The equation of state of the attractive Hubbard model on a chain with hexagons and four sites per cell

Spin-½ electrons move on an infinite one-dimensional lattice with sites A, B, C and D in each cell. Each cell's bonds, with the far end's cell offset in brackets, are of four types:
  α: A–B
  β: B–C
  γ: C–D
  δ: A–C(1), C–A(1)
Coordination numbers are 3 for A, 2 for B, 4 for C, and 1 for D.

  H = −Σ_bonds t T_ij + Σ_sites U d_i,

with T_ij = Σ_σ (c†_iσ c_jσ + h.c.), n_i = n_i↑ + n_i↓ and d_i = n_i↑ n_i↓. Here t = 1 and U = −6. Let e(n) be the ground-state energy per site at n electrons per site. What do bounds on it prove about the chemical potential, the charge gap at n = 1/4 and phase separation?

Bounds are rounded outwards (lower ones down, upper ones up), the lines' intercepts down and trial values Φ up; a tiny safety margin can shift even round values. Percentages come from the printed numbers.

Lower bounds come from Anderson's argument. In a symmetry-averaged state equivalent terms have equal means, so one cell of H − μ Σ n_i has the same mean as any cluster operator h with the same total coefficient for each type of term. That mean is at least the lowest level of h over all particle numbers, or the sum of these if several clusters share h. The coefficients are optimized on the sites A0 B0 C0 D0 (I) and C0 A1 B1 C2 (II), and then on A0 B0 C0 D0 A1 B1 C1 D1, in 4 s a point. Sites are named by position, so B1 is site B of cell 1. Upper bounds are from matrix-product states of bond dimension up to 56. The gap between the two is given relative to the energy that the upper bound gains over uncorrelated sites, filled at random so as to minimize just the on-site terms.

At n = 1/4, with sites numbered from 1 as listed, the coefficients on four sites, at μ = −4.28, round to
  h on I = −0.63 T_12 − T_23 − T_34 + 0.18 d_1 − 6.28 d_2 − 1.74 d_3 − 6 d_4 + 0.12 n_1 + 4.23 n_2 + 1.39 n_3 + 4.28 n_4.
  h on II = −0.37 T_23 − 2(T_12 + T_24)/2 − 6.18 d_2 + 0.28 d_3 − 4.26(d_1 + d_4)/2 + 4.16 n_2 + 0.05 n_3 + 2.89(n_1 + n_4)/2.
With 0, 1, 2, … electrons the lowest levels are about 0.000, 0.002, −0.004, 0.12, 0.33, 2.54, 3.05, 5.53, 6.20 on I; 0.000, 0.001, −0.004, 0.07, 0.38, 0.62, 0.92, 3.54, 4.04 on II. The proved minima give e ≥ [−0.0039 − 0.0041 − 4.28]/4 = −1.072.

The table's other lower bounds, including all those on 8 sites, come from separate certificates that are not shown. Unless stated otherwise, what follows uses the better lower bound in each row. Each certificate holds at every density, as a line of slope μ below e(n).
n | lower bound, 4 sites | lower bound, 8 sites | upper bound | uncorrelated sites | gap | the better bound's line
1/8 | −0.536 | −0.537 | −0.489 | −0.375 | 41% | −0.001 − 4.285n
1/4 | −1.072 | −1.072 | −0.969 | −0.750 | 47% | −0.001 − 4.285n
3/8 | −1.601 | −1.600 | −1.434 | −1.125 | 54% | −0.018 − 4.219n
1/2 | −2.074 | −2.127 | −1.887 | −1.500 | 48% | −0.228 − 3.692n
5/8 | −2.523 | −2.524 | −2.297 | −1.875 | 54% | −0.342 − 3.49n
3/4 | −2.941 | −2.920 | −2.699 | −2.250 | 49% | −0.65 − 3.027n
7/8 | −3.334 | −3.298 | −3.087 | −2.625 | 46% | −0.652 − 3.024n
1 | −3.717 | −3.676 | −3.471 | −3.000 | 44% | −0.7 − 2.976n
5/4 | −4.441 | −4.420 | −4.199 | −3.750 | 49% | −0.88 − 2.832n
Exactly, e(0) = 0 and e(2) = −6.

Since e is convex, its slopes on either side of n lie between those of any chords to a lower and a higher density. The best chords give:
  n = 1/8: μ ≥ (−0.536 − 0)/0.125 ≥ −4.29 and μ ≤ (−1.887 + 0.536)/0.375 ≤ −3.60
  n = 1/4: μ ≥ (−1.072 − 0)/0.25 ≥ −4.29 and μ ≤ (−2.297 + 1.072)/0.375 ≤ −3.26
  n = 3/8: μ ≥ (−1.600 − 0)/0.375 ≥ −4.27 and μ ≤ (−3.471 + 1.600)/0.625 ≤ −2.99
  n = 1/2: μ ≥ (−2.074 − 0)/0.5 ≥ −4.15 and μ ≤ (−4.199 + 2.074)/0.75 ≤ −2.83
  n = 5/8: μ ≥ (−2.523 − 0)/0.625 ≥ −4.04 and μ ≤ (−4.199 + 2.523)/0.625 ≤ −2.68
  n = 3/4: μ ≥ (−2.920 + 0.489)/0.625 ≥ −3.89 and μ ≤ (−4.199 + 2.920)/0.5 ≤ −2.55
  n = 7/8: μ ≥ (−3.298 + 0.969)/0.625 ≥ −3.73 and μ ≤ (−4.199 + 3.298)/0.375 ≤ −2.40
  n = 1: μ ≥ (−3.676 + 1.887)/0.5 ≥ −3.58 and μ ≤ (−6 + 3.676) ≤ −2.32
  n = 5/4: μ ≥ (−4.420 + 1.887)/0.75 ≥ −3.38 and μ ≤ (−6 + 4.420)/0.75 ≤ −2.10
The charge gap at n = 1/4, the jump of the slope, is at most −3.26 + 4.29 = 1.03. Chords cannot show that it is positive.

If two densities coexist, e is linear between them. That rules out these pairs, and any that enclose them:
  0 and 3/4: mixed with weights 5/6 and 1/6, they have energy at least −0.487, but e(1/8) ≤ −0.489;
  1/8 and 1: mixed with weights 4/7 and 3/7, they have energy at least −1.882, but e(1/2) ≤ −1.887;
  7/8 and 2: mixed with weights 2/3 and 1/3, they have energy at least −4.1987, but e(5/4) ≤ −4.199.

At a given μ the density minimizes e − μn. A line a + sn and a trial value Φ of e − μn then require a + (s − μ)n ≤ Φ.
  At μ = −4 the state with n = 0 reaches 0.000, so n ≤ (0.000 + 0.652)/(−3.024 + 4) ≤ 0.67.
  At μ = −3.7 the state with n = 3/8 reaches −0.046, so n ≥ (−0.046 + 0.001)/(−4.285 + 3.7) ≥ 0.07 and n ≤ (−0.046 + 0.652)/(−3.024 + 3.7) ≤ 0.90.
  At μ = −3.4 the state with n = 1/2 reaches −0.187, so n ≥ (−0.187 + 0.001)/(−4.285 + 3.4) ≥ 0.21 and n ≤ (−0.187 + 0.700)/(−2.976 + 3.4) ≤ 1.21.
  At μ = −3.1 the state with n = 7/8 reaches −0.374, so n ≥ (−0.374 + 0.018)/(−4.219 + 3.1) ≥ 0.31 and n ≤ (−0.374 + 0.880)/(−2.832 + 3.1) ≤ 1.89.